An image state above a dielectric film

A film of thickness d = 20 and permittivity 3 lies on a substrate of permittivity 9, so v = 0.125/z + 0.09375Σ (−0.25)ⁿ⁻¹/(z + 20n) over n ≥ 1. In atomic units H = −½ d²/dz² + V on the continuum z > 0, with a hard wall at 0 and V = −v. Enclose E, the third level.

Bounds are rounded outwards (lower ones down, upper ones up), and coefficients so as to raise the parabola. Gaps and percentages come from the printed numbers.

Near 0, v ≈ 0.125/z + 0.004184, and far out v ≈ 0.2/z − 1.2/z². Since V ≥ −0.2/z, the Coulomb level with two nodes, n = 3, gives E ≥ −0.2²/(2·3²) = −1/450. V is concave in z², so it lies below the parabola −0.001789 + 0.00000002279z² that touches at z = 160. Its frequency is ω = √0.00000004558, so E ≤ −0.001789 + 5.5ω ≤ −0.000614.

Some values, each from the unrounded v:
z | z·v | V | parabola
3 | 0.136 | −0.0453 | −0.00179
9 | 0.150 | −0.0167 | −0.00179
20 | 0.165 | −0.00826 | −0.00178
40 | 0.178 | −0.00444 | −0.00175
60 | 0.184 | −0.00306 | −0.00171
90 | 0.188 | −0.00209 | −0.00160
100 | 0.189 | −0.00189 | −0.00156
200 | 0.194 | −9.72e-4 | −8.77e-4
400 | 0.197 | −4.93e-4 | 0.00186

Temple's E ≥ ⟨H⟩ − variance/(ρ − ⟨H⟩) needs a floor ρ under all but three levels. Counting nodes in a staircase below V gives ρ = −0.001017.

Lehmann's and Ritz's bounds from z (1 + (α − 0.125)z)exp(−αz), with a geometric sequence of α chosen afresh in each row. The moments (uncertified) are Ritz's, and the variance is that of the mixture with the highest Temple bound. Gaps are relative to the binding at the best upper bound.
functions | first α | ratio | ⟨z⟩ | ⟨v⟩ | variance | lower | upper | gap/binding | seconds, given the α
3 | 0.055 | 1.2 | 80.9 | 0.00338 | 7.8e-9 | −0.001660 | −0.001647 | 0.0079 | 0.02
4 | 0.05 | 1.2 | 86.0 | 0.00309 | 2.9e-10 | −0.00165469 | −0.00165424 | 2.7e-4 | 0.02
5 | 0.05 | 1.2 | 86.0 | 0.00309 | 2.8e-10 | −0.00165439 | −0.00165424 | 9.1e-5 | 0.02
7 | 0.04 | 1.2 | 85.8 | 0.00309 | 1.4e-12 | −0.0016543090 | −0.0016543067 | 1.4e-6 | 0.02
10 | 0.03 | 1.2 | 85.8 | 0.00309 | 1.7e-14 | −0.001654307188 | −0.001654307161 | 1.6e-8 | 0.03

So −0.001654307188 ≤ E ≤ −0.001654307161. Half of the variance comes from z < 52 with three functions, and from z < 12 with 10. Relative to the binding energy, the earlier lower bound falls short of the best upper one by 34% (Coulomb). The state is bound by about 45.0 meV, 4.5 nm above the wall on average.

Varying d:
d | parabola | lower | upper
7 | −0.000643 | −0.0018631 | −0.0018630
14 | −0.000627 | −0.0017304 | −0.0017303
20 | −0.000614 | −0.0016544 | −0.0016543
28 | −0.0006 | −0.0015787 | −0.0015786
56 | −0.000557 | −0.0014161 | −0.0014160